A sum of squares for a cluster–Ising model on a star with four arms

Each site has a spin ½ with Pauli matrices X, Y, Z, and a string is a product of these. Enclose the lowest eigenvalue E₀ of
  (a) H = −2X₁Z₂Z₃Z₄Z₅ − 2Z₁X₂ − 2Z₁X₃ − 2Z₁X₄ − 2Z₁X₅ + Y₁Y₂ + Y₁Y₃ + Y₁Y₄ + Y₁Y₅
  (b) H = −2X₁Z₂Z₃Z₄Z₅ − 2Z₁X₂ − 2Z₁X₃ − 2Z₁X₄ − 2Z₁X₅ + 3X₁X₂ + 3X₁X₃ + 3X₁X₄ + 3X₁X₅
  (c) H = −X₁Z₂Z₃Z₄Z₅ − Z₁X₂ − Z₁X₃ − Z₁X₄ − Z₁X₅ − X₁X₂ − X₁X₃ − X₁X₄ − X₁X₅

Bounds are rounded outwards (lower ones down, upper ones up). Percentages come from the rounded numbers as printed.

(a) Giving each term its own lowest eigenvalue, E₀ ≥ −14. The aim is to write the energy as a constant plus squares A†A, whose means cannot be negative. H is unchanged by the site permutations (2 3 4 5) and (2 3). Average the ground state over the group that these generate, and write ≃ between operators that then have equal means. Then H ≃ −2X₁Z₂Z₃Z₄Z₅ − 8Z₁X₂ + 4Y₁Y₂. In A†A, two strings with real coefficients leave a cross term only if they commute, and a relative factor i reverses that. Take
  A₁ = 10X₁ + 4Z₂ − 5iY₁X₂ − 2iZ₁Y₂ + 5iY₁X₃ + 2iZ₁Y₃ + 5iY₁X₄ + 2iZ₁Y₄ + 5iY₁X₅ + 2iZ₁Y₅
    A₁†A₁ = 232 + 60X₁Z₂ + 84Z₁X₂ − 100Z₁X₃ + 40Y₁Y₃ − 100Z₁X₄ + 40Y₁Y₄ − 100Z₁X₅ + 40Y₁Y₅ − 50X₂X₃ − 50X₂X₄ − 50X₂X₅ − 8Y₂Y₃ − 8Y₂Y₄ − 8Y₂Y₅ − 20X₁Z₃ + 50X₃X₄ + 50X₃X₅ + 8Y₃Y₄ + 8Y₃Y₅ − 20X₁Z₄ + 50X₄X₅ + 8Y₄Y₅ − 20X₁Z₅ ≃ 232 − 216Z₁X₂ + 120Y₁Y₂
Let W = A₁†A₁, and compare it with the energy term by term:
operator | coefficient in W | in 30H
X₁Z₂Z₃Z₄Z₅ | 0 | −60
Z₁X₂ | −216 | −240
Y₁Y₂ | 120 | 120
1 | 232 | 0
So 30H ≃ W − 232 − 60X₁Z₂Z₃Z₄Z₅ − 24Z₁X₂. As ⟨W⟩ ≥ 0 and no string's mean exceeds 1 in size, E₀ ≥ (−232 − 60 − 24)/30 = −158/15 ≥ −10.5334.

For an upper bound, take the state with Z₁X₂ = Z₁X₃ = Z₁X₄ = Z₁X₅ = X₁Z₂Z₃Z₄Z₅ = 1. Only products of the fixed strings have nonzero means, so ⟨Y₁Y₂⟩ = ⟨Y₁Y₃⟩ = ⟨Y₁Y₄⟩ = ⟨Y₁Y₅⟩ = 0. This gives ⟨H⟩ = −2 − 2 − 2 − 2 − 2 = −10.

Hence −10.5334 ≤ E₀ ≤ −10, a gap of 5.3% of the trial energy's depth below the spectrum's mean (at 0). Numerically (uncertified) E₀ ≈ −10.3485, so the upper bound has 65% of the slack.

(b) Term by term, E₀ ≥ −22. Average as before. Then H ≃ −2X₁Z₂Z₃Z₄Z₅ − 8Z₁X₂ + 12X₁X₂. Take
  A₁ = 8X₁ + 6X₄ + 4iY₁X₄ − Z₂Z₃Z₄Z₅
    A₁†A₁ = 117 + 96X₁X₄ − 64Z₁X₄ − 16X₁Z₂Z₃Z₄Z₅ + 8Y₁Z₂Z₃Y₄Z₅ ≃ 117 + 96X₁X₂ − 64Z₁X₂ − 16X₁Z₂Z₃Z₄Z₅ + 8Y₁Y₂Z₃Z₄Z₅
Let W = A₁†A₁:
operator | in W | in 8H
X₁Z₂Z₃Z₄Z₅ | −16 | −16
Z₁X₂ | −64 | −64
X₁X₂ | 96 | 96
Y₁Y₂Z₃Z₄Z₅ | 8 | 0
1 | 117 | 0
So 8H ≃ W − 117 − 8Y₁Y₂Z₃Z₄Z₅. Thus E₀ ≥ (−117 − 8)/8 = −125/8 = −15.625.

For an upper bound, start from the state with Z₁X₂ = Z₁X₃ = Z₁X₄ = Z₁X₅ = X₁Z₂Z₃Z₄Z₅ = 1. With c = cos θ and s = sin θ, U = exp(iθG/2) has U†PU = cP + i·sPG if P anticommutes with G. Apply U for
  G = Y₁, c₁ = 3/5, s₁ = 4/5
Only products of the fixed strings have nonzero means in the starting state, so ⟨X₁Z₂Z₃Z₄Z₅⟩ = ⟨Z₁X₂⟩ = ⟨Z₁X₃⟩ = ⟨Z₁X₄⟩ = ⟨Z₁X₅⟩ = c₁ = 3/5, ⟨X₁X₂⟩ = ⟨X₁X₃⟩ = ⟨X₁X₄⟩ = ⟨X₁X₅⟩ = −s₁ = −4/5. This gives ⟨H⟩ = −2·(3/5) − 2·(3/5) − 2·(3/5) − 2·(3/5) − 2·(3/5) + 3·(−4/5) + 3·(−4/5) + 3·(−4/5) + 3·(−4/5) = −78/5 = −15.6.

Hence −15.625 ≤ E₀ ≤ −15.6, a gap of 0.16% of the trial energy's depth below the spectrum's mean (at 0). Numerically E₀ ≈ −15.6205, so the upper bound has 82% of the slack.

(c) Term by term, E₀ ≥ −9. Average as before. Then H ≃ −X₁Z₂Z₃Z₄Z₅ − 4Z₁X₂ − 4X₁X₂. Take
  A₁ = 6X₁ − 4X₃ + 4iY₁X₃ − Z₂Z₃Z₄Z₅
    A₁†A₁ = 69 − 48X₁X₃ − 48Z₁X₃ − 12X₁Z₂Z₃Z₄Z₅ + 8Y₁Z₂Y₃Z₄Z₅ ≃ 69 − 48X₁X₂ − 48Z₁X₂ − 12X₁Z₂Z₃Z₄Z₅ + 8Y₁Y₂Z₃Z₄Z₅
Let W = A₁†A₁:
operator | in W | in 12H
X₁Z₂Z₃Z₄Z₅ | −12 | −12
Z₁X₂ | −48 | −48
X₁X₂ | −48 | −48
Y₁Y₂Z₃Z₄Z₅ | 8 | 0
1 | 69 | 0
So 12H ≃ W − 69 − 8Y₁Y₂Z₃Z₄Z₅. Thus E₀ ≥ (−69 − 8)/12 = −77/12 ≥ −6.4167.

For an upper bound, start from the state with Z₁X₂ = Z₁X₃ = Z₁X₄ = Z₁X₅ = X₁Z₂Z₃Z₄Z₅ = 1. Apply U for
  G = Y₁, c₁ = 4/5, s₁ = −3/5
Then ⟨X₁Z₂Z₃Z₄Z₅⟩ = ⟨Z₁X₂⟩ = ⟨Z₁X₃⟩ = ⟨Z₁X₄⟩ = ⟨Z₁X₅⟩ = c₁ = 4/5, ⟨X₁X₂⟩ = ⟨X₁X₃⟩ = ⟨X₁X₄⟩ = ⟨X₁X₅⟩ = −s₁ = 3/5. This gives ⟨H⟩ = −4/5 − 4/5 − 4/5 − 4/5 − 4/5 − 3/5 − 3/5 − 3/5 − 3/5 = −32/5 = −6.4.

Hence −6.4167 ≤ E₀ ≤ −6.4, a gap of 0.26% of the trial energy's depth below the spectrum's mean (at 0). Numerically E₀ ≈ −6.4031, so the lower bound has 81% of the slack.